Ground-state bootstrap of three planar rotors with ferromagnetic coupling

The angles φⱼ have period 2π, and nⱼ = −i ∂/∂φⱼ has no cut-off. H = n₁² + n₂² + n₃² + V, with
  V = −cos φ₁ − cos φ₂ − cos φ₃ − 0.5 cos(φ₁ − φ₃) − 0.5 cos(φ₂ − φ₃).
Bound the ground energy E₀ on both sides.

Bounds, including derived ones, are rounded outwards (lower ones down, upper ones up). Gaps and growth factors come from the printed numbers.

The ground state is invariant under (φ₁, φ₂, φ₃) → (−φ₁, −φ₂, −φ₃) and (φ₁, φ₂) → (φ₂, φ₁). For an angle θ, write i[H, θ] = 2κm with [θ, m] = i, and V′ = i[m, V]. The stationarity of m sin tθ is the recursion 2κt⟨m cos tθ m⟩ = ⟨V′ sin tθ⟩ − ½κt³⟨cos tθ⟩. For instance, at t = 1:
  θ = φ₁: κ = 1, m = n₁, V′ = sin φ₁ + 0.5 sin(φ₁ − φ₃)
    ⟨m cos θ m⟩ = 0.25 − 0.25⟨cos φ₁⟩ + 0.125⟨cos φ₃⟩ − 0.25⟨cos 2φ₁⟩ − 0.125⟨cos(2φ₁ − φ₃)⟩
  θ = φ₁ − φ₃: κ = 2, m = 0.5n₁ − 0.5n₃, V′ = 0.5 sin φ₁ − 0.5 sin φ₃ + 0.5 sin(φ₁ − φ₃) + 0.25 sin(φ₂ − φ₃)
    ⟨m cos θ m⟩ = (2 + 2⟨cos φ₁⟩ + 2⟨cos φ₃⟩ − 8⟨cos(φ₁ − φ₃)⟩ + ⟨cos(φ₁ − φ₂)⟩ − 2⟨cos(2φ₁ − φ₃)⟩ − 2⟨cos(φ₁ − 2φ₃)⟩ − 2⟨cos(2φ₁ − 2φ₃)⟩ − ⟨cos(φ₁ + φ₂ − 2φ₃)⟩)/32
  θ = φ₃: κ = 1, m = n₃, V′ = sin φ₃ − 0.5 sin(φ₁ − φ₃) − 0.5 sin(φ₂ − φ₃)
    ⟨m cos θ m⟩ = 0.25 + 0.125⟨cos φ₁⟩ + 0.125⟨cos φ₂⟩ − 0.25⟨cos φ₃⟩ − 0.25⟨cos 2φ₃⟩ − 0.125⟨cos(φ₁ − 2φ₃)⟩ − 0.125⟨cos(φ₂ − 2φ₃)⟩

For a real periodic F, H is the local energy ε = (H exp F)/exp F plus a positive form in the operators ∂ⱼ − ∂ⱼF. Take
  F = 0.6 cos φ₁ + 0.6 cos φ₂ + 0.61 cos φ₃ + 0.12 cos(φ₁ − φ₃) + 0.12 cos(φ₂ − φ₃)
  ∂₁F = −0.6 sin φ₁ − 0.12 sin(φ₁ − φ₃)
  ∂₂F = −0.6 sin φ₂ − 0.12 sin(φ₂ − φ₃)
  ∂₃F = −0.61 sin φ₃ + 0.12 sin(φ₁ − φ₃) + 0.12 sin(φ₂ − φ₃)
  ε = −0.57485 − 0.4732 cos φ₁ − 0.4732 cos φ₂ − 0.534 cos φ₃ + 0.18 cos 2φ₁ − 0.26 cos(φ₁ − φ₃) − 0.0144 cos(φ₁ − φ₂) + 0.18 cos 2φ₂ − 0.26 cos(φ₂ − φ₃) + 0.18605 cos 2φ₃ + 0.072 cos(2φ₁ − φ₃) + 0.0732 cos(φ₁ − 2φ₃) + 0.072 cos(2φ₂ − φ₃) + 0.0732 cos(φ₂ − 2φ₃) + 0.0144 cos(2φ₁ − 2φ₃) + 0.0144 cos(φ₁ + φ₂ − 2φ₃) + 0.0144 cos(2φ₂ − 2φ₃)
A sum of squares proves ε ≥ −1.94, so E₀ ≥ −1.94.

At level L, an operator O combines products of up to L of V's exponentials, and of up to L − 1 with one nⱼ. Every state has ⟨O†O⟩ ≥ 0, and the ground state is stationary and has ⟨O†[H, O]⟩ ≥ 0 too. The least and greatest ⟨H⟩ that they allow bound E₀, by exactly checked semidefinite duals. The gap is from the lower bound to the best trial energy, relative to the energy gained from V, −E₀ ≈ 1.60.

L | operators | lower, from ⟨O†O⟩ alone | lower | upper | gap | seconds
1 | 14 | −1.91 | −1.82 | none | 0.14 | 0.1
2 | 78 | −1.630 | −1.5984 | −0.98 | 0.0021 | 3

Trial states give E₀ ≤ −1.570 (a product state) and E₀ ≤ −1.5951 (all |nⱼ| ≤ 9). With constraints left out at level 2:

restriction | lower | distance from the best trial energy grows by
no exponential multiplies an nⱼ | −1.659 | ×19
⟨O†[H, O]⟩ ≥ 0 only at level 1, stationarity kept | −1.628 | ×10
no product of two exponentials | −1.639 | ×13
no new operator uses φ₁ − φ₃ or φ₂ − φ₃ | −1.606 | ×3.3
no new operator uses φ₃ | −1.613 | ×5.4

The constraints bound other means too. The last two columns are uncertified.

mean of | certified at level 2, with ⟨H⟩ ≤ the trial energy | an optimum of ⟨O†O⟩ ≥ 0 at level 1 | product state
cos(φ₁ − φ₃) | [0.522, 0.548] | 0.56 | 0.49
cos φ₁ | [0.666, 0.693] | 0.69 | 0.68
cos φ₃ | [0.699, 0.723] | 0.72 | 0.72
n₁² | [0.301, 0.336] | 0.24 | 0.31
n₁n₂ | [−0.0073, 0.0018] | −0.0038 | 0 within 10⁻⁴
n₃² | [0.355, 0.392] | 0.29 | 0.37

O = −sin φ₁ − sin φ₂ − sin φ₃ has zero mean, ⟨O[H, O]⟩ ≤ 1.873 and ⟨O²⟩ ≥ 1.32, so E₁ − E₀ ≤ 1.419 (diagonalization gives 1.250). The harmonic approximation min V + ½Σω, with min V ≈ −4 and ω ≈ 1.41, 1.73, 2.24, gives −1.31, which is provably too high.